Exactly solvable pieces for the SU(4) Heisenberg model on the pendant-spin face-centred cubic lattice, J = (1/4, 1)

SU(4) spins, each with four colours, sit on the infinite face-centred cubic lattice with one extra site hanging from every site. Its 3D cell has two sites (A, B), and A(1,0,0) is A shifted by (1,0,0) cells. Each cell's seven bonds form two symmetry classes:
class 1, J₁ = 1/4: A–A(1,0,0), A–A(0,1,0), A–A(0,0,1), A–A(1,−1,0), A–A(1,0,1), A–A(0,1,1) (making a connected net)
class 2, J₂ = 1: A–B (to the pendant sites, making dimers)
H = Σ J Pᵢⱼ counts each bond once, and Pᵢⱼ swaps two sites' colours. Bound the ground-state energy per site, e.

Decimal bounds are rounded outwards (lower ones down, upper ones up). Gaps and percentages come from the printed numbers.

Let pₖ be the mean of ⟨P⟩ over class k. The classes have 3 and 1/2 bonds per site, so e = (3/4)p₁ + (1/2)p₂. An operator inequality on a small piece, averaged over its symmetry copies, constrains p₁ and p₂ in any state. Minimizing e under such constraints gives a lower bound. A piece's sites are numbered as listed. The sum C of all swaps within a set equals Σ (column − row) over the boxes of its Young diagram, which has at most four rows, and subsets' diagrams combine by the Littlewood–Richardson rule. Diagrams are given by row lengths, in the order of the C terms.

Single bonds allow −1 ≤ p₁, p₂ ≤ 1, so e ≥ −5/4, with the optimum p = (−1, −1).

Stars.
(a) On the 13-arm star {A, B, A(1,0,0), A(−1,0,0), A(0,1,0), A(0,−1,0), A(0,0,1), A(0,0,−1), A(1,−1,0), A(−1,1,0), A(1,0,1), A(−1,0,−1), A(0,1,1), A(0,−1,−1)}, the sum of the 13 swaps = C(1…14) − C(2…14) has minimum −3, at [5,4,4,1] [5,4,4] (C = 7, 10), [5,5,3,1] [5,5,3] (C = 9, 12), [6,4,3,1] [6,4,3] (C = 11, 14) and others, and next −2. Its twelve class-1 and one class-2 bonds give 12p₁ + p₂ ≥ −3, which the last optimum's −13 violates.
By p₂ ≥ −1 and (a), e = (7/16)p₂ + (1/16)(12p₁ + p₂) ≥ −7/16 − 3/16 = −5/8, now at p = (−1/6, −1).

Simplices gain nothing, as p = (−1/6, −1) still satisfies the one inequality kept for these pieces: 3p₁ ≥ −3, from equal weights on the triangle {A, A(1,0,0), A(0,0,−1)}.

Complete multipartite pieces.
(b) On the complete bipartite graph of 2 + 4 sites {A, A(1,0,0), A(0,1,0), A(0,0,−1), A(1,−1,0), A(1,0,1)}, P₁₃+P₁₄+P₁₅+P₁₆+P₂₃+P₂₄+P₂₅+P₂₆ = C(1…6) − C(3…6) − C(1,2) has minimum −4, at [2,2,1,1] [2,2] [1,1] (C = −5, 0, −1), [3,1³] [3,1] [1,1] (C = −3, 2, −1), [2,2,1,1] [2,1,1] [2] (C = −5, −2, 1) and others, and next −3. Its eight bonds of class 1 give 8p₁ ≥ −4, which the last optimum's −4/3 satisfies.
They gain nothing, as p = (−1/6, −1) still satisfies the one inequality kept for these pieces.

Pieces with weighted inner bonds.
(c) On the octahedron {A, A(1,1,1), A(1,0,0), A(0,1,1), A(0,1,0), A(1,0,1)}, 3(P₃₅+P₃₆+P₄₅+P₄₆) + P₁₃+P₁₄+P₁₅+P₁₆+P₂₃+P₂₄+P₂₅+P₂₆ = C(1…6) + 2C(3…6) − 3C(5,6) − 3C(3,4) − C(1,2) has minimum −10, at [2,2,1,1] [1⁴] [1,1] [1,1] [1,1] (C = −5, −6, −1, −1, −1), [2,2,1,1] [2,2] [2] [2] [1,1] (C = −5, 0, 1, 1, −1), [3,1³] [1⁴] [1,1] [1,1] [2] (C = −3, −6, −1, −1, 1) and others, and next −8. Its twelve bonds of class 1, counted with their weights, give 20p₁ ≥ −10, which the last optimum's −10/3 satisfies.
They gain nothing, as p = (−1/6, −1) still satisfies all 4 inequalities kept for these pieces. The others aren't listed here.

Trial states give upper bounds.
A group of n sites, antisymmetrized in n colours, has P = −1 inside. Between groups of n and m sites with s colours in common, ⟨P⟩ = s/(nm).
Colour {A, B} with 1,2 and {A(0,0,1), B(0,0,1)} with 3,4, and repeat by (1,0,0), (1,−1,1) and (0,1,1). Then p₁ = (8 × 0 + 4 × 1/2)/12 = 1/6 and p₂ = −1, so e ≤ −3/8 = −0.375.
Colour {A, B, A(0,0,−1), B(0,0,−1)} with 1,2,3,4, and repeat by (1,0,0), (1,−1,1) and (0,1,1). Then p₁ = (−1 + 11 × 1/4)/12 = 7/48 and p₂ = −1, so e ≤ −25/64 < −0.3906.
Random colours have e = 5/16, and the second state gains 45/64 on that.

Each row keeps the pieces above it, except in the last column. Gaps run from the exact fractions above to the −25/64 of the second state, relative to that gain.
pieces added | inequalities kept for these pieces (the strongest for each left side) | e ≥ | gap | e ≥ from these and single bonds
single bonds | 4 | −1.2500 | 122% | −1.2500
stars | 4 | −0.6250 | 33% | −0.6250
simplices | 1 | −0.6250 | 33% | −1.2500
complete multipartite pieces | 1 | −0.6250 | 33% | −0.8750
pieces with weighted inner bonds | 4 | −0.6250 | 33% | −0.8750
The last column also rests on:
  for complete multipartite pieces, e = (1/2)p₂ + (3/32)(8p₁) ≥ −1/2 − 3/8 = −7/8
  for pieces with weighted inner bonds, e = (1/2)p₂ + (3/80)(20p₁) ≥ −1/2 − 3/8 = −7/8
Of the inequalities kept in all rows together, six aren't printed above, as no bound in the table needs them.

So −0.6250 ≤ e ≤ −0.3906. The second state leaves slack 0 in p₂ ≥ −1 and 15/4 in (a). Multiplied by 7/16 and 1/16, that is 0% and 100% of the gap of 15/64. With e ≤ −25/64, single bonds and the lettered inequalities force −0.212 ≤ p₁ ≤ 0.146; p₂ ≤ −0.464. Separable pairs have p₂ ≥ 0, so there are entangled bonds in class 2.

With unweighted pieces alone, the bound depends on the number of colours as follows:
colours | inequalities that decide | e ≥
2 | p₁ + p₂ ≥ −1 (two-arm star); 2p₁ + p₂ ≥ −1 (three-arm star) | −1/2
3 | p₂ ≥ −1 (bond); 12p₁ + p₂ ≥ −2 (13-arm star) | −9/16
4 | p₂ ≥ −1 (bond); 12p₁ + p₂ ≥ −3 (13-arm star) | −5/8
5 | p₂ ≥ −1 (bond); 12p₁ + p₂ ≥ −4 (13-arm star) | −11/16
6 | p₂ ≥ −1 (bond); 12p₁ + p₂ ≥ −5 (13-arm star) | −3/4
8 | p₂ ≥ −1 (bond); 12p₁ + p₂ ≥ −7 (13-arm star) | −7/8